Anticommutators of three-fermion operators for the Hubbard model on the infinite square lattice of linked tetrahedra

The number of electrons is free. h is the hopping below for each spin, plus U(n↑ − ½)(n↓ − ½) on each site of one cell. Letters name the sites of a cell, subscripts give the cell's coordinates, and H is the sum of h over all translations. Enclose the ground-state energy per cell, e₀, for
  (a) the hopping (−a₀₀†b₀₀ − b₀₀†c₀₀ − c₀₀†d₀₀ − a₀₀†d₀₀ − 4a₀₀†c₀₀ − 4b₀₀†d₀₀ − 3c₀₀†a₁₀ − 3d₀₀†b₀₁ + h.c.), with U = 24
  (b) the hopping (−a₀₀†b₀₀ − b₀₀†c₀₀ − c₀₀†d₀₀ − a₀₀†d₀₀ − a₀₀†c₀₀ − b₀₀†d₀₀ − 2c₀₀†a₁₀ − 2d₀₀†b₀₁ + h.c.), with U = 8
  (c) the hopping (−a₀₀†b₀₀ − b₀₀†c₀₀ − c₀₀†d₀₀ − a₀₀†d₀₀ − a₀₀†c₀₀ − b₀₀†d₀₀ − 4c₀₀†a₁₀ − 4d₀₀†b₀₁ + h.c.), with U = 32
  (d) the hopping (−4a₀₀†b₀₀ − 4b₀₀†c₀₀ − 4c₀₀†d₀₀ − 4a₀₀†d₀₀ − a₀₀†c₀₀ − b₀₀†d₀₀ − 4c₀₀†a₁₀ − 4d₀₀†b₀₁ + h.c.), with U = 8

Bounds are rounded outwards (lower ones down, upper ones up). Percentages come from the rounded numbers as printed.

(a) For the annihilator χ of one site and spin, let ζ = 2n − 1 for the opposite spin there. Let η be (U/8)ζχ plus each neighbour's annihilator times a share of that bond's hopping. Then η†η + ηη† is the number r², the sum of the squared coefficients. With A = rχ + η and B = rχ − η, A†A + BB† = 2r(r + K), where K is the site's shares of the bonds plus half its interaction. So K ≥ −r. Take, for one translate of each site,
  at a₁₀, η = 3ζa₁₀ − (3/2)c₀₀ − (1/2)b₁₀ − 2c₁₀ − (1/2)d₁₀, r² = 9 + 9/4 + 1/4 + 4 + 1/4 = 63/4
  at b₀₁, η = 3ζb₀₁ − (3/2)d₀₀ − (1/2)a₀₁ − (1/2)c₀₁ − 2d₀₁, r² = 9 + 9/4 + 1/4 + 1/4 + 4 = 63/4
  at c₀₀, η = 3ζc₀₀ − 2a₀₀ − (1/2)b₀₀ − (1/2)d₀₀ − (3/2)a₁₀, r² = 9 + 4 + 1/4 + 1/4 + 9/4 = 63/4
  at d₀₀, η = 3ζd₀₀ − (1/2)a₀₀ − 2b₀₀ − (1/2)c₀₀ − (3/2)b₀₁, r² = 9 + 1/4 + 4 + 1/4 + 9/4 = 63/4
Each bond's two shares add up to its hopping, so H is the sum of the K over sites and spins, and e₀ ≥ −2(3√7/2 + 3√7/2 + 3√7/2 + 3√7/2) = −12√7 ≥ −31.7491.

For an upper bound, use a product of dimers, between which hopping has mean 0. A dimer with hopping t and repulsions U and U′ has the ground-state energy −√(4t² + (U + U′)²/16), and a lone electron has −U/4. Take the dimers a₀₀–c₀₀ and b₀₀–d₀₀ in every cell. Then e₀ ≤ −√(64 + 144) − √(64 + 144) = −8√13 ≤ −28.8444.

Hence −31.7491 ≤ e₀ ≤ −28.8444, a gap of 60% of the trial energy's depth below the level of separate atoms (at −24).

(b) Take, for one translate of each site,
  at a₁₀, η = ζa₁₀ − c₀₀ − (1/2)b₁₀ − (1/2)c₁₀ − (1/2)d₁₀, r² = 1 + 1 + 1/4 + 1/4 + 1/4 = 11/4
  at b₀₁, η = ζb₀₁ − d₀₀ − (1/2)a₀₁ − (1/2)c₀₁ − (1/2)d₀₁, r² = 1 + 1 + 1/4 + 1/4 + 1/4 = 11/4
  at c₀₀, η = ζc₀₀ − (1/2)a₀₀ − (1/2)b₀₀ − (1/2)d₀₀ − a₁₀, r² = 1 + 1/4 + 1/4 + 1/4 + 1 = 11/4
  at d₀₀, η = ζd₀₀ − (1/2)a₀₀ − (1/2)b₀₀ − (1/2)c₀₀ − b₀₁, r² = 1 + 1/4 + 1/4 + 1/4 + 1 = 11/4
So e₀ ≥ −2(√11/2 + √11/2 + √11/2 + √11/2) = −4√11 ≥ −13.2665.

Take the dimers c₀₀–a₁₀ and d₀₀–b₀₁ in every cell. Then e₀ ≤ −√(16 + 16) − √(16 + 16) = −8√2 ≤ −11.3137.

Hence −13.2665 ≤ e₀ ≤ −11.3137, a gap of 59% of the trial energy's depth below the level of separate atoms (at −8).

(c) Take, for one translate of each site,
  at a₁₀, η = 4ζa₁₀ − 2c₀₀ − (1/2)b₁₀ − (1/2)c₁₀ − (1/2)d₁₀, r² = 16 + 4 + 1/4 + 1/4 + 1/4 = 83/4
  at b₀₁, η = 4ζb₀₁ − 2d₀₀ − (1/2)a₀₁ − (1/2)c₀₁ − (1/2)d₀₁, r² = 16 + 4 + 1/4 + 1/4 + 1/4 = 83/4
  at c₀₀, η = 4ζc₀₀ − (1/2)a₀₀ − (1/2)b₀₀ − (1/2)d₀₀ − 2a₁₀, r² = 16 + 1/4 + 1/4 + 1/4 + 4 = 83/4
  at d₀₀, η = 4ζd₀₀ − (1/2)a₀₀ − (1/2)b₀₀ − (1/2)c₀₀ − 2b₀₁, r² = 16 + 1/4 + 1/4 + 1/4 + 4 = 83/4
So e₀ ≥ −2(√83/2 + √83/2 + √83/2 + √83/2) = −4√83 ≥ −36.4418.

Take the dimers c₀₀–a₁₀ and d₀₀–b₀₁ in every cell. Then e₀ ≤ −√(64 + 256) − √(64 + 256) = −16√5 ≤ −35.7770.

Hence −36.4418 ≤ e₀ ≤ −35.7770, a gap of 18% of the trial energy's depth below the level of separate atoms (at −32).

(d) Take, for one translate of each site,
  at a₁₀, η = ζa₁₀ − 2c₀₀ − 2b₁₀ − (1/2)c₁₀ − 2d₁₀, r² = 1 + 4 + 4 + 1/4 + 4 = 53/4
  at b₀₁, η = ζb₀₁ − 2d₀₀ − 2a₀₁ − 2c₀₁ − (1/2)d₀₁, r² = 1 + 4 + 4 + 4 + 1/4 = 53/4
  at c₀₀, η = ζc₀₀ − (1/2)a₀₀ − 2b₀₀ − 2d₀₀ − 2a₁₀, r² = 1 + 1/4 + 4 + 4 + 4 = 53/4
  at d₀₀, η = ζd₀₀ − 2a₀₀ − (1/2)b₀₀ − 2c₀₀ − 2b₀₁, r² = 1 + 4 + 1/4 + 4 + 4 = 53/4
So e₀ ≥ −2(√53/2 + √53/2 + √53/2 + √53/2) = −4√53 ≥ −29.1205.

Take the dimers c₀₀–a₁₀ and d₀₀–b₀₁ in every cell. Then e₀ ≤ −√(64 + 16) − √(64 + 16) = −8√5 ≤ −17.8885.

Hence −29.1205 ≤ e₀ ≤ −17.8885, a gap of 114% of the trial energy's depth below the level of separate atoms (at −8).